C–H stretches of thioketene with 2 quanta

In thioketene (SMILES C=C=S), take 2 C–H bonds that share their C atom, and no other motion. With Δrᵢ a bond's extension and Morse parameters a = 1.92 Å⁻¹, let xᵢ = aᵢΔrᵢ ∈ ℝ, pᵢ = −i∂/∂xᵢ and yᵢ = 1 − exp(−xᵢ). Masses, angles and B3LYP/def2-SVP force constants, rounded, give in cm⁻¹

H = 66.8(p₁² + p₂²) − 4.96p₁p₂ + 38200(y₁² + y₂²) + 280y₁y₂.

With eigenvalues E₀ ≤ E₁ ≤ … counted by multiplicity, enclose the cluster E₃ to E₅, in which the bonds share 2 quanta. All claims are about this model, not about experiment.

Bounds, including derived ones and the highest Ritz value, are rounded outwards (lower ones down, upper ones up), and the fraction paid for each cross term is rounded up. Percentages come from the printed numbers.

Uncoupled, the Morse levels are 3194.846(v + ½) − 66.8(v + ½)². In products of those states the cluster's diagonal energies are 9150.9 for |20⟩, |02⟩; 9285.0 for |11⟩. Moving one quantum gives elements such as ⟨20|H|11⟩ = −68.5; for harmonic bonds 1 and 2 with a single quantum it would be −2.48·23.91 + 140/23.91 = −53.4, where 23.91 is √(38200/66.8). The eigenvalues of this block are the usual local-mode estimate, and are not bounds.

To count levels, pay for each cross term out of its two squares (2|ab| ≤ a² + b²). That leaves 0.962 of the pᵢ² terms and 0.996 of the yᵢ² terms, so H is at least a sum of Morse oscillators with levels 3127.282(v + ½) − 64.2616(v + ½)². It gives E₃ ≥ 8964.1, which is 133 too low. But it has just 6 states with at most 2 quanta, and the lowest of the others, |03⟩, proves E₆ ≥ 11705.8.

That is 2370 above the highest Ritz value in those 6 products, 9335.83, so Temple's inequality, with that Ritz vector's variance, gives E₅ ≥ 9329.96. For the other levels it would divide by spacings inside the cluster. Lehmann's method needs only the outer gap: if (H − λ)(H − 11705.8) is negative on a j-dimensional space, then E_(6−j) > λ. The table gives the distance between Lehmann's and Ritz's bounds before rounding, for three levels and for the widest in the cluster, which is also given relative to the cluster's spread of 237.

quanta in the basis | functions | E₀ | E₃ | E₅ | widest | widest/spread | time
≤ 2 | 6 | 0.040 | 4.8 | 5.9 | 5.9 | 2.5% | 20 ms
≤ 4 | 15 | 0.00024 | 0.88 | 0.40 | 0.88 | 0.37% | 30 ms
≤ 6 | 28 | 3.9×10⁻⁶ | 0.010 | 0.0064 | 0.010 | 0.0042% | 30 ms
≤ 8 | 45 | 1.8×10⁻⁷ | 0.00023 | 0.00019 | 0.00025 | 0.00011% | 40 ms

The best enclosures are 3160.92158 ≤ E₀ ≤ 3160.92159 and the following. The last column is the Ritz state's weight on products with all quanta in one bond, uncertified.

level | enclosure | block's eigenvalue | which is | weight
E₃ | [9096.62467, 9096.62491] | 9098.55 | too high | 0.79
E₄ | [9151.08879, 9151.08905] | 9153.04 | too high | 1.00
E₅ | [9333.44420, 9333.44439] | 9335.35 | too high | 0.21

The same calculation encloses the lower clusters. The lowest 2 levels of a cluster span [100.27, 100.28] with 1 quantum and [54.463, 54.465] with 2. So for these C–H bonds the span provably shrinks from 1 to 2 quanta.

Gaps and ratios use the printed bounds unless stated. Intermediate decimals and uncertified values are each rounded from full precision.